The three lowest ³D levels of Li⁺, with all forces screened at κ = 0.01

Two electrons move in continuous space around a fixed nucleus of charge 3. In atomic units,
H = p₁²/2 + p₂²/2 − 3exp(−0.01r₁)/r₁ − 3exp(−0.01r₂)/r₂ + exp(−0.01r₁₂)/r₁₂.
The ³D sector has L = 2, even parity and antisymmetry in the positions of 1 and 2. Its continuum starts at E∞, the screened 1s energy of Li²⁺. Enclose its lowest levels E₁ ≤ E₂ ≤ E₃, relative to the binding energies Bₖ = E∞ − Eₖ, taking the bound on E₄ from a homotopy.

Bounds and the final ranges are rounded outwards (lower ends down, upper ends up), but Ritz values along the path to the nearest. Gaps, shortfalls and margins come from the printed numbers, unless stated otherwise.

The start. Dropping exp(−0.01r₁₂)/r₁₂ leaves H(0), two electrons in −3exp(−0.01r)/r. Counting nodes in interval arithmetic gives −4.470074835 ≤ E∞ ≤ −4.470074834. Every other orbital lies above −1.1, and twice that exceeds E∞, so below E∞ one electron stays in 1s. Screening raises a level by between 0 and 0.03:
orbital | Coulomb | screened ≥ | Coulomb + 0.03
3d | −0.5000000 | −0.4705202 | −0.4700000
4d | −0.2812500 | −0.2522751 | −0.2512500
5d | −0.1800000 | −0.1516606 | −0.1500000
6d | −0.1250000 | −0.0974069 | −0.0950000
7d | −0.0918367 | −0.0650952 | −0.0618367
8d | −0.0703125 | −0.0445161 | −0.0403125
9d | −0.0555556 | −0.0307849 | −0.0255556
10d | −0.0450000 | −0.0213165 | −0.0150000
11d | −0.0371901 | −0.0146551 | −0.0071901
12d | −0.0312500 | −0.0099124 | −0.0012500
Adding E∞, the lowest ³D levels of H(0) are at least −4.94060 (1s3d), −4.72235 (1s4d), −4.62174 (1s5d), −4.56749 (1s6d), −4.53518 (1s7d), −4.51460 (1s8d), −4.50086 (1s9d), −4.49140 (1s10d), −4.48473 (1s11d) and −4.47999 (1s12d).

The homotopy. H(t) = H(0) + t exp(−0.01r₁₂)/r₁₂ increases with t, so a lower bound on a level holds for all later t. Each step picks a t at which level j is still under the known bound ρ on level j + 1, and bounds level j by Temple's inequality, Eⱼ ≥ ⟨H⟩ − σ²/(ρ − ⟨H⟩), for a function of 174 terms with variance σ². It starts from H(0)'s level 9, and rounds each bound down:
t | known | ⟨H(t)⟩ | σ² | new
0.345 | E₉ ≥ −4.48473 | −4.484991 | 4.86e-8 | E₈ ≥ −4.48518
0.66 | E₈ ≥ −4.48518 | −4.485560 | 1.43e-7 | E₇ ≥ −4.48594
0.95 | E₇ ≥ −4.48594 | −4.486462 | 2.39e-7 | E₆ ≥ −4.48692
1 | E₆ ≥ −4.48692 | −4.494062 | 3.92e-7 | E₅ ≥ −4.49412
1 | E₅ ≥ −4.49412 | −4.505925 | 2.506e-5 | E₄ ≥ −4.50805
So the index falls from 9 to 4, and that level's Ritz value at t = 1 is −4.50802.

The lowest Ritz values along the path, in the homotopy's space of 174 terms:
t | E₁ | E₂ | E₃ | E₄ | E₅
0 | −4.94059 | −4.72235 | −4.62173 | −4.56748 | −4.53517
0.25 | −4.86343 | −4.68003 | −4.59553 | −4.55004 | −4.52300
0.5 | −4.79311 | −4.64156 | −4.57180 | −4.53431 | −4.51209
0.75 | −4.72967 | −4.60696 | −4.55055 | −4.52030 | −4.50245
1 | −4.67311 | −4.57623 | −4.53178 | −4.50802 | −4.49407

Temple and Lehmann. Take the bound on E₄ as ρ = −4.50805. No level lies between E₃ and ρ, so (H − E₃)(H + 4.50805) ≥ 0. Any ψ with ⟨H⟩ < −4.50805 and variance σ² then gives E₃ ≥ ⟨H⟩ − σ²/(−4.50805 − ⟨H⟩). Temple's bound uses the third Rayleigh–Ritz function, and Lehmann's the function that maximizes the right-hand side, among
ψ = [w₂²P(Ω) + w₁w₂P(Ω − 2) + w₁²P(Ω − 4)] exp(−3r₁ − 0.31r₂) + [w₂²P(Ω − 2) + w₁w₂P(Ω − 3)] exp(−3r₁ − 3r₂) − (1 ↔ 2),
where wⱼ = xⱼ + iyⱼ, and each P(n) is any polynomial of degree n in r₁, r₂, r₁₂ (absent for n < 0). The table gives the Ritz upper bound, that function's variance, the two lower bounds, and the gap from Lehmann to Ritz.
Ω | terms | Ritz | σ² | Temple | Lehmann | gap/B₃ | seconds
1 | 4 | −0.090 | 6.78 | – | – | – | 0.06
2 | 12 | −4.5249 | 3.24e-4 | −4.545 | −4.5343 | 0.15 | 0.2
3 | 28 | −4.5300 | 4.64e-4 | −4.552 | −4.5321 | 0.034 | 0.4
4 | 57 | −4.53152 | 2.37e-4 | −4.542 | −4.53204 | 0.0084 | 1
5 | 103 | −4.53175 | 4.91e-5 | −4.5339 | −4.53187 | 0.0019 | 3
6 | 171 | −4.531778 | 7.63e-6 | −4.53210 | −4.531821 | 7.0e-4 | 5
Up to Ω = 1 the Ritz value exceeds −4.50805, so no lower bound is given. Interval arithmetic certifies −4.531821 ≤ E₃ ≤ −4.531778, and the upper bound gives the scale B₃ ≈ 0.06170.

A certificate of 10 terms:
ψ = (1 − 0.513r₂ − 0.00206r₁₂ + 0.0704r₂² + 0.000399r₂r₁₂ − 0.00269r₂³ − 0.000017r₂²r₁₂ − 0.0000000403r₁r₂r₁₂) w₂² exp(−3r₁ − 0.31r₂) + (−1.93r₂ + 0.588r₁₂) w₂² exp(−3r₁ − 3r₂) − (1 ↔ 2)
has ⟨H⟩ ≈ −4.516708 and σ² ≈ 1.333e-4. Subtracting 1.333e-4/0.008658 gives E₃ ≥ −4.53211, which is 0.0054 B₃ short of the upper bound. Refitting without each term in turn, with unrounded coefficients, multiplies the shortfall by 1.5, 2.2, 1.0, 3.5, 1.1, 6.0, 1.1, 1.0, 1.2, 1.1.

Where the slack in E₃ is. By quadrature, each range of the larger distance holds these shares of the Ritz function's probability and variance:
max(r₁, r₂) | probability at Ω = 5 | σ² at Ω = 2 | σ² at Ω = 5
below 0.2 | < 0.1% | 0.1% | 2.3%
0.2 to 2 | 0.6% | 37.2% | 67.7%
2 to 20 | 64.0% | 55.3% | 25.6%
20 to 40 | 35.4% | 7.2% | 2.9%
above 40 | < 0.1% | 0.2% | 1.5%

Level 2. The lower bound on E₃, rounded down, now serves as ρ = −4.5319, with
ψ = [w₂²P(Ω) + w₁w₂P(Ω − 2) + w₁²P(Ω − 4)] exp(−3r₁ − 0.65r₂) + [w₂²P(Ω − 2) + w₁w₂P(Ω − 3)] exp(−3r₁ − 3r₂) − (1 ↔ 2).
Ω | terms | Ritz | σ² | Temple | Lehmann | gap/B₂ | seconds
1 | 4 | −4.5524 | 0.00640 | −4.87 | −4.68 | 1.2 | 0.05
2 | 12 | −4.5738 | 0.00126 | −4.604 | −4.588 | 0.13 | 0.2
3 | 28 | −4.5760 | 2.603e-4 | −4.5820 | −4.5779 | 0.018 | 0.6
4 | 57 | −4.57622 | 2.72e-5 | −4.57684 | −4.57646 | 0.0023 | 1
5 | 103 | −4.576234 | 2.53e-6 | −4.576292 | −4.576256 | 2.1e-4 | 3
6 | 171 | −4.57623456 | 1.44e-7 | −4.5762379 | −4.5762362 | 1.5e-5 | 7
So −4.5762362 ≤ E₂ ≤ −4.57623456, and the upper bound gives the scale B₂ ≈ 0.1062.

A certificate of 9 terms:
ψ = (1 + 0.014r₁₂ − 0.03r₁r₂ + 0.03r₁r₁₂ − 0.001r₁₂² − 0.0048r₂³ + 0.0022r₁r₂² − 0.0022r₁r₁₂²) w₂² exp(−3r₁ − 0.65r₂) + (0.67r₁₂) w₂² exp(−3r₁ − 3r₂) − (1 ↔ 2)
has ⟨H⟩ ≈ −4.57568 and σ² ≈ 1.78e-4. Subtracting 1.78e-4/0.04378 gives E₂ ≥ −4.5798, which is 0.034 B₂ short of the upper bound. Refitted without each term in turn, the shortfall grows by factors of 17, 1.2, 1.4, 1.4, 1.1, 28, 1.3, 1.3, 1.5.

Uncertified moments of three trial functions for E₂, where a cusp is the mean logarithmic slope of ψ at contact:
function | Ritz, Ω = 2 | Lehmann, Ω = 2 | Ritz, Ω = 6
⟨r₁⟩ = ⟨r₂⟩ | 4.929 | 4.800 | 5.512
⟨r₁₂⟩ | 9.376 | 9.117 | 10.54
⟨1/r₁₂⟩ | 0.1389 | 0.1453 | 0.1246
cusp in r₁ (Kato's value: −3) | −3.001 | −3.000 | −3.000

Level 1. The lower bound on E₂, rounded down, now serves as ρ = −4.5763, with
ψ = [w₂²P(Ω) + w₁w₂P(Ω − 2) + w₁²P(Ω − 4)] exp(−3r₁ − 1.1r₂) + [w₂²P(Ω − 2) + w₁w₂P(Ω − 3)] exp(−3r₁ − 3r₂) − (1 ↔ 2).
Ω | terms | Ritz | σ² | Temple | Lehmann | gap/B₁ | seconds
0 | 1 | −4.5803 | 0.0482 | −17 | −17 | 61 | 0.05
1 | 4 | −4.6560 | 0.0104 | −4.79 | −4.726 | 0.34 | 0.09
2 | 12 | −4.6704 | 0.00327 | −4.706 | −4.6763 | 0.029 | 0.4
3 | 28 | −4.67281 | 6.20e-4 | −4.6793 | −4.67338 | 0.0028 | 0.7
4 | 57 | −4.673088 | 7.98e-5 | −4.67392 | −4.673138 | 2.5e-4 | 2
5 | 103 | −4.6731124 | 7.31e-6 | −4.673188 | −4.6731165 | 2.0e-5 | 4
6 | 171 | −4.67311418 | 5.55e-7 | −4.6731200 | −4.67311452 | 1.7e-6 | 7
At Ω = 2, by the unrounded values, Lehmann gives up about 0.0024 in ⟨H⟩ to cut σ² from 0.00327 to 7.47e-4. So −4.67311452 ≤ E₁ ≤ −4.67311418, and the upper bound gives the scale B₁ ≈ 0.2030.

A certificate of 8 terms:
ψ = (r₂ + 0.039r₁₂ − 0.18r₂² − 0.056r₁r₂ + 0.055r₁r₁₂ + 0.046r₂³) w₂² exp(−3r₁ − 1.1r₂) + (0.77 + 0.91r₂) w₂² exp(−3r₁ − 3r₂) − (1 ↔ 2)
has ⟨H⟩ ≈ −4.67227 and σ² ≈ 2.26e-4. Subtracting 2.26e-4/0.09597 gives E₁ ≥ −4.6747, which is 0.0078 B₁ short of the upper bound. Refitted without each term in turn, the shortfall grows by factors of 25, 2.5, 3.5, 2.4, 2.4, 8.1, 2.7, 1.5.

What mattered for E₁. With the space at Ω = 5 restricted in one way at a time, the unrounded bounds lie this far from the unrounded Ritz value at Ω = 6, in units of B₁:
restriction | terms | Ritz above | Lehmann below
full space | 103 | 8.4e-6 | 1.1e-5
without exp(−3r₁ − 3r₂) | 80 | 5.5e-5 | 8.4e-5
no r₁₂ in P | 46 | 5.1e-4 | 0.021
even powers of r₁₂ in P | 65 | 3.2e-5 | 0.0038
P linear in r₁₂ | 75 | 1.2e-5 | 5.3e-4
P quadratic in r₁₂ | 91 | 8.5e-6 | 3.5e-5
only the factor w₂² | 76 | 1.4e-5 | 3.4e-4

What the starting level buys:
start at t = 0 | steps in t | E₄ ≥ | margin over E₃'s upper bound, in B₃
E₄ ≥ −4.56749 | none | −4.56749 | too low
E₅ ≥ −4.53518 | 0.475 | −4.53644 | too low
E₆ ≥ −4.5146 | 0.43, 0.825 | −4.51711 | 0.24
E₇ ≥ −4.50086 | 0.395, 0.755, 1 | −4.50814 | 0.38
E₈ ≥ −4.4914 | 0.365, 0.7, 1, 1 | −4.50806 | 0.38
E₉ ≥ −4.48473 | 0.345, 0.66, 0.95, 1, 1 | −4.50805 | 0.38
E₁₀ ≥ −4.47999 | 0.33, 0.625, 0.895, 1, 1, 1 | −4.50805 | 0.38

What follows. One unit of energy is about 27.211 eV, and the approximate values come from the lower ends. The last 2 columns show how far each lower bound falls short of the best upper one, divided by that level's scale.
k | Bₖ | ≈ Bₖ in eV | H(0) | Lehmann
1 | 0.20303934 to 0.20303969 | 5.52 | 1.3 | 1.7e-6
2 | 0.10615972 to 0.10616137 | 2.89 | 1.4 | 1.5e-5
3 | 0.061703 to 0.061747 | 1.68 | 1.5 | 7.0e-4
The fourth ³D level is bound by at most 0.038.